Ring puckering of 1,2-dithietane

Let x measure the puckering of the four-membered ring in 1,2-dithietane (SMILES C1CSS1), as mass-weighted distance from planarity along a relaxed path, in units of 2.1 √u Å. In cm⁻¹, on the whole line,

H = −3.82 d²/dx² + V, V = −1645.3x² + 782.7x⁴.

V was fitted to MP2/def2-TZVP energies for |x| ≤ 1.4 (rms error 4 cm⁻¹); the rounded numbers define H. Bound the lowest even and odd levels, E₀ and E₁, and their difference δ. All claims are about this model, not about experiment.

Bounds, including derived ones and any figure marked "at most", are rounded outwards (lower ones down, upper ones up). Ratios and the percentage come from the printed numbers.

V has minima of −864.6 at x = ±1.025, with harmonic quantum 224.2. A tangent to V as a function of x² is an oscillator that lies under it:

V ≈ −865.6 + 0.87464x² + 782.7(x² − 1.0516)².

Dropping the last term gives E₀ ≥ −864, from −865.6 + √(3.82·0.87464). That falls short of the best upper bound below by 99% of the zero-point energy, 110.2. The tangent at x² = 1.056 gives E₁ ≥ −857, from −872.8 + 3√(3.82·7.7624).

Bazley and Fox keep part of what was dropped: R² ≥ RPR for any projector P. For that take

V = −2535.948 + 1172.42x² + 782.7(x² − 1.8)².

Its oscillator has states |n⟩ at −2535.948 + 66.9227(2n + 1), and R = x² − 1.8 has ⟨n|R|n⟩ = 0.02854(2n + 1) − 1.8 and ⟨n + 2|R|n⟩ = 0.02854√((n + 1)(n + 2)). The rest of V is 782.7R². With P on the first N states of a given parity, only finitely many levels move. For N = 1, R|0⟩ = −1.771|0⟩ + 0.04036|2⟩, so the even block is

[−12.9, −56.0; −56.0, −2200.1],

with lowest eigenvalue at least −2202; the first unmoved even level is −1934. The smaller of the two bounds E₀, and is still below the tangent bound. Upper ends in the table are Ritz values in the same N + 1 states.

The width, and δ, are taken from the bounds on E₀ and E₁ before rounding.

N | E₀ | width of E₀ | δ | time
1 | [−2202, −136] | 2100 | ≤ 2000 | 8 ms
4 | [−1406, −599] | 810 | ≤ 760 | 10 ms
8 | [−756.6, −754.3] | 2.2 | ≤ 2.3 | 20 ms
12 | [−754.4138, −754.4119] | 0.0018 | ≤ 0.0016 | 20 ms
16 | [−754.4122214, −754.4122194] | 2.0×10⁻⁶ | [2.6×10⁻⁶, 4.9×10⁻⁶] | 20 ms
20 | [−754.4122197, −754.4122196] | 1.1×10⁻⁹ | [3.1281×10⁻⁶, 3.1296×10⁻⁶] | 30 ms
24 | [−754.4122197, −754.4122196] | 1.4×10⁻¹² | [3.12856×10⁻⁶, 3.12857×10⁻⁶] | 40 ms

The two brackets separate at N = 16. At N = 8 the lower bound on E₀ is off by at most 2.2 and the upper one by at most 0.12. The last row also gives E₂ in [−542.14535, −542.14534] and E₃ in [−542.14472, −542.14471]. Since E₀ < V(0) = 0, the ground state of 1,2-dithietane dips at planarity; the higher eigenvalues of the last row's matrices show that exactly 10 levels lie below the barrier. The splitting is 93.791 to 93.793 kHz. The semiclassical estimate 224.2·exp(−16.943)/√(eπ) = 3.36×10⁻⁶, with the barrier integral at the harmonic level, is 1.07 times δ.

With the same V and other masses, and R chosen afresh for each:

change | kinetic coefficient | N | E₀ | δ | lower end/3.12856×10⁻⁶
D for H throughout | 2.73 | 25 | [−771.201, −771.200] | [6.7429×10⁻⁸, 6.7432×10⁻⁸] | 0.0216
T for H throughout | 2.19 | 30 | [−780.822, −780.821] | [3.7679×10⁻⁹, 3.7680×10⁻⁹] | 0.00120

Gaps and ratios use the printed bounds unless stated. Intermediate decimals and uncertified values are each rounded from full precision. The final bounds are the row N = 24, and the worked block is the row N = 1.